Closed-form bounds for a C₁₄H₁₄ non-Kekulé diradical with one hexagon in the Hubbard model

The molecule is C₁₄H₁₄, with the SMILES [CH2]C([CH2])=CC1=C(C=C)C=CC(=C)C1=C. Its 14 carbons, numbered in that order, have one π orbital each, and the 14 bonds are 1–2–3, 4–5–6–7–8, 9–10–11–12, 13–14, 2–4, 5–13, 6–9 and 11–13. The Hamiltonian is H = −t Σ hᵢⱼ + U Σ nᵢ↑nᵢ↓, where hᵢⱼ = Σσ (c†ᵢσ cⱼσ + h.c.) hops along a bond. Here t = 1 and U = 2.4, so energies are in units of t.

We bracket E₀, the lowest energy of this finite lattice model with 14 π electrons, from the bond graph and its spectrum. Working figures are rounded, while bounds come from interval arithmetic.

Bounds are rounded outwards (lower ones down, upper ones up), and working figures to the nearest. Gaps and percentages come from the printed bounds, and a percentage after “at least” is rounded down.

The graph is bipartite, with the eight atoms 1, 3, 4, 6, 8, 10, 12 and 13 on one sublattice and six on the other, so by Lieb's theorem the ground state has spin 1. Its adjacency matrix A has two zero eigenvalues, and the others are ±x, where y = x² solves y⁶ − 14y⁵ + 72y⁴ − 171y³ + 190y² − 87y + 11 = 0. So x = 2.3668, 1.8019, 1.6310, 1.2470, 0.8592 and 0.4450. Dropping the repulsion gives E₀ ≥ −2Σx ≥ −16.702.

At half filling the repulsion equals 1.2Σ(nᵢ − 1)². Give each atom all of its repulsion and half of each hop. Its d neighbours act as one orbital with hopping √d/2, so that star's lowest energy is 0.6 − √(0.36 + d). With five of degree 1, four of degree 2 and five of degree 3, E₀ ≥ −5×0.5662 − 4×0.9363 − 5×1.2331 = −12.7417.

Langer and Mattis's bound splits H − 8.4 by spin, into two copies of Tσ + 0.6Σsᵢ(nᵢσ − ½), where Tσ is one spin's hopping and sᵢ = 2nᵢ,−σ − 1 = ±1 is conserved. With s the diagonal matrix of those signs, each is at least −½tr√(A² + 0.36 − 0.6(As + sA)). Changing sign on one sublattice reverses only the last term, so by concavity it can be dropped:
E₀ ≥ 8.4 − tr√(A² + 0.36) ≈ 8.4 − 2(2.4417 + 1.8992 + 1.7379 + 1.3838 + 1.0480 + 0.7470) − 2×0.6 = −11.3152, and the certified bound is E₀ ≥ −11.316.

Counting closed walks avoids the eigenvalues. From tr A² = 28, Jensen's inequality gives E₀ ≥ 8.4 − 14√(2 + 0.36) ≥ −13.108. The graph has 14 bonds, 19 two-bond paths, 23 three-bond paths, five three-armed stars and one 6-cycle, so tr A⁴ = 2×14 + 4×19 = 104 and tr A⁶ = 2×14 + 12×19 + 6×23 + 12×5 + 12×1 = 466. The Gauss rule with these moments of y = x² has nodes at the roots of 56y² − 301y + 186, 0.7123 and 4.6627, with weights 9.4365 and 4.5635. It can only overestimate √(y + 0.36), whose fourth derivative is negative, so E₀ ≥ −11.600, which recovers 84% of the 1.792 that Jensen lost.

For upper bounds, let the two spins fill the negative levels of −A with opposite staggered potentials ±Δ. At Δ = 0.7, with ω = √(x² + Δ²), each eigenvalue ±x contributes −x²/ω to the hopping energy and Δ/ω to the total staggered moment.

x | eigenvalues | ω | x²/ω | Δ/ω
2.3668 | 2 | 2.4681 | 2.2697 | 0.2836
1.8019 | 2 | 1.9331 | 1.6796 | 0.3621
1.6310 | 2 | 1.7749 | 1.4988 | 0.3944
1.2470 | 2 | 1.4300 | 1.0874 | 0.4895
0.8592 | 2 | 1.1083 | 0.6661 | 0.6316
0.4450 | 2 | 0.8295 | 0.2387 | 0.8439
0.0000 | 2 | 0.7000 | 0.0000 | 1.0000

The hopping energy is −14.8806, and the moment per atom is m = 0.57216. Each atom's double occupancy is (1 − mᵢ²)/4, and uneven moments only lower the total, so this spin-density wave's repulsion is at most 8.4(1 − m²) ≈ 5.6501, and E₀ ≤ −9.230. A self-consistent unrestricted determinant reaches −9.395, with |n↑ − n↓| = 0.77 (1, 3), 0.73 (12), 0.72 (14), 0.64 (8), 0.58 (4), 0.47 (10), 0.46 (7), 0.44 (9), 0.39 (6), 0.38 (5, 13) and 0.37 (2, 11) on the atoms in brackets.

A product of singlets puts the six-electron ground state on the hexagon {5, 6, 9, 10, 11, 13} (at most −4.9928) and the two-electron one on 2–4 and 7–8 (1.2 − √5.44 = −1.1324 each), and leaves one electron on each of atoms 1, 3, 12 and 14. The other six bonds average to zero, so E₀ ≤ −7.257.

With the unrestricted determinant, −11.316 ≤ E₀ ≤ −9.395, a gap of 20% of that state's binding energy from separate atoms. A matrix-product state of bond dimension 200 reaches −10.353, so at least 49% of that gap is on the upper side. Redoing the closed-form constructions at other U gives:

U | E₀ ≥ | ≤ spin-density wave | ≤ product of singlets | gap to the best of these
0.5 | −15.292 | −14.996 | −10.806 | 2.0%
1 | −14.053 | −13.321 | −9.724 | 5.5%
2 | −12.004 | −10.255 | −7.881 | 17%
4 | −9.110 | −6.354 | −5.325 | 43%
8 | −5.908 | −3.409 | −2.992 | 73%
16 | −3.321 | −1.738 | −1.552 | 91%